Free energy of a mixed-spin Heisenberg cluster of six sites

Quantum spins a, b, c, d, e of size 1 and f of size 3/2 have H = ΣJ S·S′ = 2 (a·b + a·e + b·c + c·d + d·e) + a·f + c·f + d·f + e·f. With ħ and Boltzmann's constant 1, bound F = −T ln Z at T = 3.

Bounds are rounded outwards (lower ones down, upper ones up), and the gaps between them come from the printed numbers.

There are 3⁵ × 4 = 972 states. With X = S(S + 1) = 2 and 15/4, the means mₙ of Hⁿ over them are m₁ = 0, m₂ = ΣJ²XX′/3 = (5×4×2² + 4×2×(15/4))/3 = 110/3 and, with three triangles, aef, cdf and def, m₃ = (2/3)ΣΠ(JX) − ΣJ³XX′/6 = (2/3)(3×30) − 190/6 = 85/3. Exact integer traces give the next ones as 67565/18, 1148005/108, 124408295/216, 4005091615/1296.

Adding angular momenta, 2 b·(a + c) ≥ −6, 2 e·(a + d) ≥ −6, f·(a + c + d + e) ≥ −15/2 and 2 c·d ≥ −4, so H ≥ −47/2. Parallel spins give the ceiling 16.

Z/972 is the mean over the spectrum of φ(x) = exp(−(1/3)x), whose derivatives alternate in sign. A Gauss, Radau or Lobatto rule replaces the spectrum by a few weighted nodes with the same first K moments. It fixes none, one or both of those two ends as nodes, and the others are the roots of an orthogonal polynomial. By Hermite's remainder it overestimates Z if it has a node at −47/2, and otherwise underestimates it.
K = 2: Radau gives (440/7067) φ(−47/2) + 0.9377 φ(220/141) ≈ 157.11 + 0.56, so F ≥ −35.820.
   Radau gives (384/439) φ(−55/24) + (55/439) φ(16) ≈ 1.8777 + 0.0006, so F ≤ −22.529.
K = 3: Lobatto gives 0.025045 φ(−47/2) + 0.8885 φ(−455/509) + 0.08643 φ(16) ≈ 63.20 + 1.20 + 0.0004, so F ≥ −33.134.
   Gauss, from the roots of 66x² − 51x − 2420, gives 0.531838 φ(−5.68125) + 0.468162 φ(6.45398) ≈ 3.534 + 0.054, so F ≤ −24.470.
K = 4: Radau, from the roots of 211362x² − 769215x − 6804580, gives 0.007386 φ(−47/2) + 0.6333 φ(−4.139) + 0.3593 φ(7.778) ≈ 18.637 + 2.516 + 0.027, so F ≥ −29.798.
   Radau, from the roots of 20490x² + 87297x − 514960, gives 0.34937 φ(−7.577) + 0.61206 φ(3.317) + 0.038572 φ(16) ≈ 4.367 + 0.203 + 0.0002, so F ≤ −25.196.
K = 5: Lobatto, from the roots of x² + 2.02628x − 27.1294, gives 0.002649103 φ(−47/2) + 0.432519 φ(−6.31935) + 0.53317 φ(4.2931) + 0.03166 φ(16) ≈ 6.68455 + 3.55488 + 0.12746 + 0.00015, so F ≥ −27.654.
   Gauss, from the roots of x³ − 2.802x² − 100.2x + 74.42, gives 0.2249 φ(−9.103) + 0.6334 φ(0.7317) + 0.1417 φ(11.17) ≈ 4.675 + 0.496 + 0.003, so F ≤ −25.569.
K = 6: Radau, from the roots of x³ − 5.984x² − 88.63x + 176.9, gives 0.001015 φ(−47/2) + 0.2953 φ(−7.954) + 0.5985 φ(1.838) + 0.1052 φ(12.10) ≈ 2.561 + 4.185 + 0.324 + 0.002, so F ≥ −26.507.
   Radau, from the roots of x³ + 5.26638x² − 65.8286x − 128.364, gives 0.139219 φ(−10.4067) + 0.5409 φ(−1.782) + 0.2981 φ(6.922) + 0.02183 φ(16) ≈ 4.469 + 0.980 + 0.030 + 0.0001, so F ≤ −25.740.

Twenty traces took 0.3 s. Gaps are relative to −T ln 972 − F, which is 5.19 at the last row's midpoint, and some odd K are skipped.
K | F ≥ | F ≤ | gap
6 | −26.507 | −25.740 | 15%
7 | −26.001 | −25.794 | 4.0%
8 | −25.878 | −25.817 | 1.2%
9 | −25.834 | −25.822 | 0.23%
10 | −25.8270 | −25.8239 | 0.060%
12 | −25.82441 | −25.82429 | 0.0023%
14 | −25.8243131 | −25.8243104 | 5.2×10⁻⁵%
For the lower bound at K = 6, the bond-by-bond floor −30 gives −27.466, and the floor −14.82 from a certified diagonalization gives −25.953.

The susceptibility has χT = tr M²e^(−H/T)/Z, with M = ΣSᶻ. The same rules bound that trace, on the spectrum weighted by M², and it is divided by the opposite bound on Z. The mean of M² over all states is ΣX/3 = 55/12, that of M²H is (2/9)ΣJXX′ = 140/9, and higher powers of H give 12335/54, 210685/108, 19663765/648, 1395873965/3888. With K = 12:
T | F ≥ | F ≤ | χT ≥ | χT ≤
12 | −84.041 | −84.040 | 3.483 | 3.484
6 | −44.146 | −44.145 | 2.713 | 2.714
3 | −25.825 | −25.824 | 1.816 | 1.817
3/2 | −18.54 | −18.46 | 1.06 | 1.22
3/4 | −19.09 | −15.86 | 0.009 | no useful bound